Closed-form bounds for a 16-site piece of the square lattice in the Hubbard model

The sites, with one orbital each, lie on a square grid:

 1   2   3   4
 5       6   7   8
 9  10  11      12
    13  14  15  16

The 19 nearest-neighbour bonds are 1–2–3–4, 6–7–8, 9–10–11, 13–14–15–16, 1–5, 3–6, 4–7, 5–9, 6–11, 8–12, 10–13, 11–14 and 12–16. The Hamiltonian is H = −t Σ hᵢⱼ + U Σ nᵢ↑nᵢ↓, where hᵢⱼ = Σσ (c†ᵢσ cⱼσ + h.c.) hops along a bond. Here t = 1 and U = 2.4, so energies are in units of t.

We bracket E₀, the lowest energy of this finite lattice model with 16 electrons, from the bond graph and its spectrum. Working figures are rounded, while bounds come from interval arithmetic.

Bounds are rounded outwards (lower ones down, upper ones up), and working figures to the nearest. Gaps and percentages come from the printed bounds, and a percentage after “at least” is rounded down.

The graph is bipartite, with the eight sites 1, 3, 7, 9, 11, 12, 13 and 15 on one sublattice and eight on the other, so by Lieb's theorem the ground state has spin 0. Its adjacency matrix A has no zero eigenvalues, and the eigenvalues are ±x, where y = x² solves y⁸ − 19y⁷ + 139y⁶ − 499y⁵ + 924y⁴ − 846y³ + 341y² − 61y + 4 = 0. So x = 2.5698, 2.1301, 1.8019, 1.5445, 1.2470, 0.4944, 0.4785 and 0.4450. Dropping the repulsion gives E₀ ≥ −2Σx ≥ −21.423.

Langer and Mattis's bound splits H − 9.6 by spin, into two copies of Tσ + 0.6Σsᵢ(nᵢσ − ½), where Tσ is one spin's hopping and sᵢ = 2nᵢ,−σ − 1 = ±1 is conserved. With s the diagonal matrix of those signs, each is at least −½tr√(A² + 0.36 − 0.6(As + sA)). Changing sign on one sublattice reverses only the last term, so by concavity it can be dropped:
E₀ ≥ 9.6 − tr√(A² + 0.36) ≈ 9.6 − 2(2.6389 + 2.2130 + 1.8992 + 1.6569 + 1.3838 + 0.7775 + 0.7674 + 0.7470) = −14.5674, and the certified bound is E₀ ≥ −14.568.

Counting closed walks avoids the eigenvalues. From tr A² = 38, Jensen's inequality gives E₀ ≥ 9.6 − 16√(19/8 + 0.36) ≥ −16.861. The graph has 19 bonds, 28 two-bond paths, 42 three-bond paths, six three-armed stars, two 4-cycles and six tailed 4-cycles, so tr A⁴ = 2×19 + 4×28 + 8×2 = 166 and tr A⁶ = 2×19 + 12×28 + 6×42 + 12×6 + 48×2 + 12×6 = 866. The Gauss rule with these moments of y = x² has nodes at the roots of 101y² − 629y + 446, 0.8160 and 5.4117, with weights 10.5723 and 5.4277. It can only overestimate √(y + 0.36), whose fourth derivative is negative, so E₀ ≥ −14.905, which recovers 85% of the 2.293 that Jensen lost.

For upper bounds, let the two spins fill the negative levels of −A with opposite staggered potentials ±Δ. At Δ = 0.6, with ω = √(x² + Δ²), each eigenvalue ±x contributes −x²/ω to the hopping energy and Δ/ω to the total staggered moment.

x | eigenvalues | ω | x²/ω | Δ/ω
2.5698 | 2 | 2.6389 | 2.5025 | 0.2274
2.1301 | 2 | 2.2130 | 2.0503 | 0.2711
1.8019 | 2 | 1.8992 | 1.7096 | 0.3159
1.5445 | 2 | 1.6569 | 1.4397 | 0.3621
1.2470 | 2 | 1.3838 | 1.1237 | 0.4336
0.4944 | 2 | 0.7775 | 0.3144 | 0.7717
0.4785 | 2 | 0.7674 | 0.2984 | 0.7819
0.4450 | 2 | 0.7470 | 0.2651 | 0.8032

The hopping energy is −19.4074, and the moment per site is m = 0.49586. Each site's double occupancy is (1 − mᵢ²)/4, and uneven moments only lower the total, so this spin-density wave's repulsion is at most 9.6(1 − m²) ≈ 7.2396, and E₀ ≤ −12.167. A self-consistent unrestricted determinant reaches −12.186, with |n↑ − n↓| = 0.62 (4, 13), 0.50 (6, 11), 0.48 (2, 8, 9, 15), 0.47 (1, 5, 12, 16) and 0.45 (3, 7, 10, 14) on the sites in brackets.

The free determinant Φ can also be mixed with Σ(nᵢ↑ − ½)(nᵢ↓ − ½)Φ. Φ's bond orders pᵢⱼ = (sign A)ᵢⱼ are 0.652 (1–2), 0.633 (1–5), 0.609 (2–3), 0.561 (3–4), 0.351 (3–6) and 0.756 (6–11) up to symmetry. Before rounding, they have Σp⁴ = 2.496 over all pairs and Σp³ = 3.828 over bonds. By Wick's theorem the new state has norm² v = (16 + 2×2.496)/16 = 1.312, and lies (21.422 + 2×3.828)/(4v) = 5.541 above Φ. This two-state mixture has about −11.822 + 2.7705 − √(2.7705² + 5.76v), and gives E₀ ≤ −12.954.

With the two-state mixture, −14.568 ≤ E₀ ≤ −12.954, a gap of 12% of that state's binding energy from separate sites. A matrix-product state of bond dimension 200 reaches −13.363, so at least 25% of that gap is on the upper side. Redoing the closed-form constructions at other U, with Δ retuned (to 0, the free determinant, for U ≤ 1), gives:

U | E₀ ≥ | ≤ spin-density wave | ≤ two-state mixture | gap to the best of these
0.5 | −19.565 | −19.422 | −19.481 | 0.43%
1 | −17.974 | −17.422 | −17.649 | 1.8%
2 | −15.415 | −13.481 | −14.246 | 8.2%
4 | −11.858 | −8.495 | −8.006 | 40%
8 | −7.840 | −4.608 | 3.775 | 70%
16 | −4.470 | −2.356 | 26.813 | 90%